Ground-state bootstrap of an anharmonic well in a magnetic field

A spinless particle of unit mass and charge moves in ℝ², with ħ = 1, in a uniform field B = 0.5 across the plane. H = ½(p − A)² + V, with A = ½B(−y, x) and
  V = −(x² + y²) + 0.1(x² + y²)² + 0.1(x² + y²)³.
Bound the ground energy E₀ on both sides.

Bounds, including those on V and trial energies, are rounded outwards (lower ones down, upper ones up). Widths, growth factors and percentages come from the printed numbers, and keep two significant digits.

Expanded,
  H = 0.5p_x² + 0.5p_y² − 0.25xp_y + 0.25yp_x + 0.1x⁶ + 0.3x⁴y² + 0.3x²y⁴ + 0.1y⁶ + 0.1x⁴ + 0.2x²y² + 0.1y⁴ − 0.96875x² − 0.96875y².
Means are averaged over the symmetries (x, y) → (−x, −y); y → −y with complex conjugation; (x, y) → (y, −x). H also conserves xp_y − yp_x. The equations of motion are
  i[H, x] = p_x + 0.25y
  i[H, y] = p_y − 0.25x
  i[H, p_x] = 0.25p_y − 0.6x⁵ − 1.2x³y² − 0.6xy⁴ − 0.4x³ − 0.4xy² + 1.9375x
  i[H, p_y] = −0.25p_x − 0.6x⁴y − 1.2x²y³ − 0.6y⁵ − 0.4x²y − 0.4y³ + 1.9375y
and stationarity gives
  O = xp_x: (80⟨p_x²⟩ + 20⟨xp_y⟩ + 20⟨yp_x⟩ − 48⟨x⁶⟩ − 96⟨x⁴y²⟩ − 48⟨x²y⁴⟩ − 32⟨x⁴⟩ − 32⟨x²y²⟩ + 155⟨x²⟩)/80 = 0
  O = yp_y: (80⟨p_y²⟩ − 20⟨xp_y⟩ − 20⟨yp_x⟩ − 48⟨x⁴y²⟩ − 96⟨x²y⁴⟩ − 48⟨y⁶⟩ − 32⟨x²y²⟩ − 32⟨y⁴⟩ + 155⟨y²⟩)/80 = 0
No operator lowers the ground energy, so ⟨O†[H, O]⟩ ≥ 0:
  O = x − iy: −⟨xp_y⟩ + ⟨yp_x⟩ + 0.25⟨x²⟩ + 0.25⟨y²⟩ + 1 ≥ 0
  O = p_x + ip_y: (−20⟨p_x²⟩ − 20⟨p_y²⟩ + 48⟨x⁵p_y⟩ − 48⟨x⁴yp_x⟩ + 96⟨x³y²p_y⟩ − 96⟨x²y³p_x⟩ + 48⟨xy⁴p_y⟩ − 48⟨y⁵p_x⟩ + 32⟨x³p_y⟩ − 32⟨x²yp_x⟩ + 32⟨xy²p_y⟩ − 32⟨y³p_x⟩ − 155⟨xp_y⟩ + 155⟨yp_x⟩ + 144⟨x⁴⟩ + 288⟨x²y²⟩ + 144⟨y⁴⟩ + 64⟨x²⟩ + 64⟨y²⟩ − 155)/80 ≥ 0
  O = p_x − ip_y: (20⟨p_x²⟩ + 20⟨p_y²⟩ − 48⟨x⁵p_y⟩ + 48⟨x⁴yp_x⟩ − 96⟨x³y²p_y⟩ + 96⟨x²y³p_x⟩ − 48⟨xy⁴p_y⟩ + 48⟨y⁵p_x⟩ − 32⟨x³p_y⟩ + 32⟨x²yp_x⟩ − 32⟨xy²p_y⟩ + 32⟨y³p_x⟩ + 155⟨xp_y⟩ − 155⟨yp_x⟩ + 144⟨x⁴⟩ + 288⟨x²y²⟩ + 144⟨y⁴⟩ + 64⟨x²⟩ + 64⟨y²⟩ − 155)/80 ≥ 0
  O = p_x − ix: (−160⟨p_x²⟩ + 40⟨xp_y⟩ − 40⟨yp_x⟩ − 96⟨x⁶⟩ − 192⟨x⁴y²⟩ − 96⟨x²y⁴⟩ + 176⟨x⁴⟩ + 224⟨x²y²⟩ + 48⟨y⁴⟩ + 406⟨x²⟩ + 32⟨y²⟩ − 75)/160 ≥ 0
  O = p_y − iy: (−160⟨p_y²⟩ + 40⟨xp_y⟩ − 40⟨yp_x⟩ − 96⟨x⁴y²⟩ − 192⟨x²y⁴⟩ − 96⟨y⁶⟩ + 48⟨x⁴⟩ + 224⟨x²y²⟩ + 176⟨y⁴⟩ + 32⟨x²⟩ + 406⟨y²⟩ − 75)/160 ≥ 0
Products of x and p are Weyl-ordered.

The lowest Landau level and V ≥ −0.938, which a sum of squares proves, give E₀ ≥ −0.688. With mixed moments, H equals −0.05 + Σ v†Gv, where the positive pivots of G's Gaussian elimination show that it is a sum of squares:
  v = (y², x², 1), G = [0.13668, 0.11017, −0.182215; 0.11017, 0.09002, −0.147475; −0.182215, −0.147475, 0.25454], pivots ≈ 0.14, 0.0012, 0.011
    v†Gv = 0.09002x⁴ + 0.22034x²y² + 0.13668y⁴ − 0.29495x² − 0.36443y² + 0.25454
  v = (p_y, ip_x, iy³, ix²y, x³, iy, x), G = [0.5, −0.0999, −0.2147, −0.3587, 0, 0.00516, −0.125; −0.0999, 0.5, 0, 0, 0.1715, 0.125, 0.2097; −0.2147, 0, 0.1, 0.15, −0.01531, −0.01834, 0.03716; −0.3587, 0, 0.15, 0.3, −0.0256, −0.01017, 0.06212; 0, 0.1715, −0.01531, −0.0256, 0.1, 0.04501, 0.00499; 0.00516, 0.125, −0.01834, −0.01017, 0.04501, 0.03978, 0.0472; −0.125, 0.2097, 0.03716, 0.06212, 0.00499, 0.0472, 0.1994], pivots ≈ 0.50, 0.48, 0.0040, 0.0046, 0.039, 6.5×10⁻⁴, 9.7×10⁻⁴
    v†Gv = 0.5p_x² + 0.5p_y² − 0.25xp_y + 0.25yp_x + 0.1x⁶ + 0.3x⁴y² + 0.3x²y⁴ + 0.1y⁶ + 0.00998x⁴ − 0.02034x²y² − 0.03668y⁴ − 0.6738x² − 0.60432y² − 0.20454
So E₀ ≥ −0.05.

By themselves, squares O†O with O above weight 3 add nothing, since their leading terms can't cancel. They count in the rows that impose both ⟨O†O⟩ ≥ 0 and ⟨O†[H, O]⟩ ≥ 0. The weights are 1 for x and y and 3 for each momentum. The table has the least and greatest ⟨H⟩ that the constraints allow, for all O up to a weight, from exactly checked semidefinite duals. The width between them is relative to E₀ − min V ≈ 1.06.

constraints | free moments | lower | upper | width | seconds
squares only | 9 | 0.075 | none | — | 0.01
both, weight 3 | 11 | 0.075 | 0.559 | 0.46 | 0.06
both, weight 4 | 18 | 0.1172 | 0.169 | 0.049 | 0.1
both, weight 5 | 28 | 0.11902 | 0.158 | 0.037 | 0.2
both, weight 6 | 37 | 0.1191846 | 0.119248 | 6.0×10⁻⁵ | 0.5
both, weight 7 | 52 | 0.11918693 | 0.11918695 | 1.9×10⁻⁸ | 2

A trial state with 46 oscillator states a mode gives E₀ ≤ 0.11918694. With constraints left out at weight 6, each bound's distance from the opposite end of the best interval, [0.11918693, 0.11918694], grows by the factor in brackets:

restriction | lower | upper
momenta appear in no product | 0.1112 (×3400) | 0.559 (×7200)
no product of two momenta | 0.1191846 (×1.0) | 0.157 (×620)
no O above weight 3 mixes variables | 0.1147 (×1900) | 0.312 (×3200)
⟨O†[H, O]⟩ ≥ 0 only to weight 5, stationarity kept | 0.1191846 (×1.0) | 0.11992 (×12)
⟨O†O⟩ only to weight 5 | 0.119135 (×22) | 0.11931 (×2.0)

With ⟨H⟩ at most the trial state's energy, the constraints bound other means, beside uncertified values.

mean of | certified at weight 6 | an optimum with squares only
L = xp_y − yp_x | [−0.00001, 0.00001] | 0.15
x² + y² | [1.07446, 1.07455] | 1.36
(x² + y²)² | [1.85231, 1.85242] | 1.84

The trial states (x + iy)ᵐ exp(−(x² + y²)/4v) have energies
  m = 0: 0.25/v − 1.9375v + 0.8v² + 4.8v³ ≤ 0.278 at v = 0.43
  m = 1: 0.5/v − 0.25 − 3.875v + 2.4v² + 19.2v³ ≤ 0.936 at v = 0.34
At B = 0, weight 6 and a trial state put the ground energy in [0.085371, 0.085375], so the diamagnetic shift is in [0.03381193, 0.03381594]. Keeping the zero-field state adds B²⟨x² + y²⟩/8 ≈ 0.034048, which is 0.69% above the shift's upper bound. In other fields, at weight 6, with ⟨xp_y − yp_x⟩ in [−0.0001, 0.0001] in each:

B | E₀
0.25 | [0.093868, 0.093955]
0.75 | [0.160798, 0.160832]
1 | [0.217867, 0.217871]